A Landau-level droplet of twelve bosons at L = 36 with contact repulsion: bounds from smaller clusters

Twelve bosons in the plane are restricted to one Landau level, with orbitals of angular momentum 0, 1, 2, … and total angular momentum L = 36, which leaves 12,384 states. A pair of relative angular momentum m (even) has the energy V_m = 1 at m = 0 and 0 beyond. Bound the least interaction energy E.

Bounds are rounded outwards (lower ones down, upper ones up), the certificate's constant down, and the first term of each S(x) up. Gaps come from the printed numbers.

The energy is Σ V_m n_m, where n_m ≥ 0 is the mean number of pairs with that m, so conditions on the n_m bound it from below. The m of the 66 pairs sum to 12/2 times the part of L that isn't in the centre of mass, so Σ m n_m ≤ 12·36/2 = 216, a mean m ≤ 36/11. That allows n₂ = 66, so it gives only E ≥ 0.

The guiding-centre structure factor at wave number √x is a mean square. Averaged over directions, that says S(x) = 6 exp(x/2) + Σ n_m L_m(x) ≥ 0, with Laguerre's L_m. With the first term rounded up, that optimum has S(1.5) ≈ 12.71 + 66·(−0.875) ≈ −45.0. Imposing it at 19 points up to x = 5 gives 9.18, at n₀ ≈ 9.18, n₂ ≈ 36.59, n₆ ≈ 9.50 and n₈ ≈ 10.73 (rounded afterwards). The rounded certificate is V_m ≥ 0.5117 − 0.0884 m + 0.471 L_m(1.2) + 0.0168 L_m(2.5) for m = 0, 2, …, 36, so E ≥ 66·0.5117 − 0.0884·216 − 0.471·10.94 − 0.0168·20.95 ≥ 9.17. The unrounded certificate, which isn't printed, proves the stronger 9.18.

Clusters give another bound. Let e_k(M) be the least energy of k particles with angular momentum M. Any k of the twelve have the same energy per pair as the whole, and a mean internal M ≤ 36(k − 1)/11, so the lower convex hull of e_k over all M ≤ 36 bounds that energy. Only M near the mean are listed, but the hull also takes in the others, bounded by diagonalization or by the hull for k − 1.
k = 3, mean M ≤ 72/11: the bound on e₃(6) is already 0, so there is no gain.
k = 4, mean M ≤ 108/11: for M = 5 to 14, e₄ ≥ 1.9999, 1.3818, 1.3749, 0.6635, 0.6635, 0.6635, 0.6635, 0, 0, 0. The hull rests on M = 8 and 12, so E ≥ (66/6)·[(6/11)·0.6635 + (5/11)·0] ≥ 3.98.
k = 5, mean M ≤ 144/11: for M = 9 to 18, e₅ ≥ 2.2579, 1.8005, 1.8005, 1.2296, 1.2296, 1.2296, 0.6294, 0.6294, 0.6294, 0.6294. The hull rests on M = 12 and 15, so E ≥ (66/10)·[(7/11)·1.2296 + (4/11)·0.6294] ≥ 6.67.
k = 6, mean M ≤ 180/11: for M = 12 to 21, e₆ ≥ 3.1281, 3.1281, 2.6938, 2.1429, 2.1429, 2.1429, 1.7095, 1.7095, 1.1409, 1.1409. The hull rests on M = 15 and 20, so E ≥ (66/15)·[(8/11)·2.1429 + (3/11)·1.1409] ≥ 8.22.

From above, the best single configuration, in the orbitals 0³ 4⁹ (exponents are occupations), has n₀, n₂, …, n₁₄ ≈ 16.22, 25.88, 8.44, 5.63, 9.84, 0, 0, 0 and, from all its unrounded n_m, E ≤ 16.22. Diagonalization gives 12.25, 28.94, 6.48, 10.04, 6.37, 1.18, 0.60, 0.11 and E ≤ 12.26.
bound | largest matrix | E ≥ | gap/12.26 | time
pairs | 1 | 0.00 | 100% | –
pairs and S(x) | 1 | 9.18 | 25% | 10 ms
k = 3 | 16 | 0.00 | 100% | 7 ms
k = 4 | 47 | 3.98 | 68% | 8 ms
k = 5 | 141 | 6.67 | 46% | 10 ms
k = 6 | 612 | 8.22 | 33% | 0.2 s

For L = 33 to 38, the best of these methods, rerun at each L, put E in [10.80, 13.83], [10.25, 13.41], [9.71, 12.79], [9.18, 12.26], [8.82, 12.26], [8.46, 11.84].